One electron on the bare nuclei of C₄H₄O (SMILES C#CC(=C)O)

The 9 nuclei of C₄H₄O are fixed by this idealized Z-matrix, in bohr and degrees:
C1
C2 C1 2.25
C3 C2 2.7 C1 180
C4 C3 2.5 C2 122
O5 C3 2.6 C2 119 C4 180
H6 C1 2 C2 180
H7 C4 2.05 C3 122 C2 0
H8 C4 2.05 C3 120 C2 180
H9 O5 1.85 C3 107 C2 0
One nonrelativistic electron in ℝ³ has H = −½Δ − Σ Zᵢ/rᵢ in atomic units. We enclose the deepest levels of this ion, C₄H₄O³⁵⁺.

Bounds are rounded outwards (lower ones down, upper ones up). Percentages come from the printed numbers.

Near a nucleus Z, the other 8 attract by Φ + U₁ + U₂ + …, where the multipole Uₗ has the angular mean square (Mₗrˡ)²/(2l+1), so M₁ is the field. Its 1s level should be near e = −Z²/2 − Φ. Distances are shown rounded, but all sums use them unrounded.
C1: Φ = 6/2.25 + 6/4.95 + 6/6.62 + 8/6.61 + 1/2 + 1/6.68 + 1/8.57 + 1/6.10 ≈ 6.925, so e ≈ −24.925. The fields, 1.2 from C2, 0.25 from H6, 0.24 from C3, 0.18 from O5 and 4 more, combine to M₁ = 1.53; M₂ = 0.747 and M₃ = 0.187.
C2: Φ = 6/2.25 + 6/2.7 + 6/4.55 + 8/4.57 + 1/4.25 + 1/5.05 + 1/6.41 + 1/4.49 ≈ 8.772, so e ≈ −26.772. The fields, 1.2 from C1, 0.82 from C3, 0.38 from O5, 0.29 from C4 and 4 more, combine to M₁ = 0.255; M₂ = 0.946 and M₃ = 0.115.
C3: Φ = 6/4.95 + 6/2.7 + 6/2.5 + 8/2.6 + 1/6.95 + 1/3.99 + 1/3.95 + 1/3.60 ≈ 9.837, so e ≈ −27.837. The fields, 1.2 from O5, 0.96 from C4, 0.82 from C2, 0.24 from C1 and 4 more, combine to M₁ = 0.209; M₂ = 0.629 and M₃ = 0.360.
C4: Φ = 6/6.62 + 6/4.55 + 6/2.5 + 8/4.39 + 1/8.54 + 2×1/2.05 + 1/5.88 ≈ 7.708, so e ≈ −25.708. The fields, 0.96 from C3, 0.41 from O5, 0.29 from C2, 0.24 from H7 and 4 more, combine to M₁ = 1.46; M₂ = 0.507 and M₃ = 0.223.
O5: Φ = 6/6.61 + 6/4.57 + 6/2.6 + 6/4.39 + 1/8.52 + 1/6.29 + 1/4.81 + 1/1.85 ≈ 6.919, so e ≈ −38.919. The fields, 0.89 from C3, 0.31 from C4, 0.29 from H9, 0.29 from C2 and 4 more, combine to M₁ = 1.52; M₂ = 0.418 and M₃ = 0.186.

Cutting space into disjoint balls and their exterior, with Neumann conditions, lowers every level. For a nucleus alone in a ball of radius d, the slopes of hydrogen's regular s and p solutions at Zd give floors, in units of Z²: O (d = 1) has its first two levels above −0.501×64 and −0.159×64; C (d = 0.9) has its first two levels above −0.504×36 and −0.183×36; H (d = 0.6) has no level under −2.557. In C3's ball the others attract by at most Σ Z/(distance − 0.9) ≈ 6/4.05 + 6/1.8 + 6/1.6 + 8/1.7 + 1/6.05 + 1/3.09 + 1/3.05 + 1/2.70, which rounds up to 14.5. The exterior's potential is harmonic, so it is lowest on some ball's surface. For each ball, here are that attraction, the floors under its first two levels, and the floor under the potential on its surface.
ball | others | first | second | surface
C1 | 9.8 | −28.0 | −16.4 | −16.5
C2 | 12.7 | −30.9 | −19.3 | −19.4
C3 | 14.5 | −32.7 | −21.1 | −21.2
C4 | 10.9 | −29.1 | −17.5 | −17.6
O5 | 10.1 | −42.2 | −20.3 | −18.1
H9 (the worst H) | 12.7 | −15.3 | – | −14.4
So at most 5 levels lie under ρ = −21.2, set by C3's surface, and the ground energy is at least −42.2, against −648 for the united atom.

With that count, Temple's lower bound lies about σ²/(−21.2 − e) under the energy of a trial function with variance σ². A plain 1s has σ² ≈ M₁²/Z² + 9M₂²/2Z⁴ + 45M₃²/Z⁶. The factor 1 + Σ Uₗ(1/(lZ²) + r/((l+1)Z)), over l ≤ L, cancels those multipoles and gains about 9M₁²/4Z⁴ + 15M₂²/2Z⁶ + 525M₃²/8Z⁸.
C1: σ² ≈ 1.53²/36 + 0.747²/288 + 0.187²/1037 ≈ 0.067, and with every remainder bounded it is at most 0.068, costing 0.068/3.73 = 0.018. Polarizing gains 0.0041 + 9.0×10⁻⁵ + 1.4×10⁻⁶, and leaves σ² ≤ 0.0030, 0.00031, 0.00023 for L = 1, 2, 3.
C2: σ² ≈ 0.255²/36 + 0.946²/288 + 0.115²/1037 ≈ 0.0049, and with every remainder bounded it is at most 0.0051, costing 0.0051/5.57 = 0.00092. Polarizing gains 0.00011 + 0.00014 + 5.2×10⁻⁷, and leaves σ² ≤ 0.0033, 4.0×10⁻⁵, 3.0×10⁻⁵ for L = 1, 2, 3.
C3: σ² ≈ 0.209²/36 + 0.629²/288 + 0.360²/1037 ≈ 0.0027, and with every remainder bounded it is at most 0.0028, costing 0.0028/6.64 = 0.00042. Polarizing gains 7.6×10⁻⁵ + 6.4×10⁻⁵ + 5.1×10⁻⁶, and leaves σ² ≤ 0.0016, 0.00016, 1.1×10⁻⁵ for L = 1, 2, 3.
C4: σ² ≈ 1.46²/36 + 0.507²/288 + 0.223²/1037 ≈ 0.060, and with every remainder bounded it is at most 0.061, costing 0.061/4.51 = 0.014. Polarizing gains 0.0037 + 4.1×10⁻⁵ + 1.9×10⁻⁶, and leaves σ² ≤ 0.0016, 0.00023, 0.00016 for L = 1, 2, 3.
O5: σ² ≈ 1.52²/64 + 0.418²/910 + 0.186²/5825 ≈ 0.036, and with every remainder bounded it is at most 0.037, costing 0.037/17.7 = 0.0021. Polarizing gains 0.0013 + 5.0×10⁻⁶ + 1.4×10⁻⁷, and leaves σ² ≤ 0.00027, 2.2×10⁻⁵, 1.4×10⁻⁵ for L = 1, 2, 3.

Lehmann's method treats the 5 functions together: if (H−λ)(H−ρ) is negative on the span of m of them, m levels lie between λ and ρ. Terms between sites are bounded by Cauchy–Schwarz. This and Ritz's upper bounds take 0.6 s of interval arithmetic. The table has each level's enclosure without polarization, its widths before rounding as L grows, and the best enclosure.
level | near | L=0 | widths at L=1, 2, 3 | best | width/Φ
1 | O5 | [−38.9208, −38.9186] | 1×10⁻⁵, 1×10⁻⁶, 7×10⁻⁷ | [−38.9199556, −38.9199549] | 1×10⁻⁵%
2 | C3 | [−27.83726, −27.83683] | 0.0002, 2×10⁻⁵, 2×10⁻⁶ | [−27.836979, −27.836976] | 3×10⁻⁵%
3 | C2 | [−26.77269, −26.77176] | 0.0006, 1×10⁻⁵, 8×10⁻⁶ | [−26.772033, −26.772024] | 0.0001%
4 | C4 | [−25.722, −25.707] | 0.0003, 5×10⁻⁵, 3×10⁻⁵ | [−25.71179, −25.71174] | 0.0006%
5 | C1 | [−24.943, −24.924] | 0.0008, 8×10⁻⁵, 7×10⁻⁵ | [−24.92881, −24.92874] | 0.001%

The C levels spread over at least 2.90, from C3 up to C1. To more digits C1's e is in [−24.9245121, −24.9245120], so level 5 lies between 0.00422 and 0.00430 below it. The balls' −42.2 was 8.4% too low.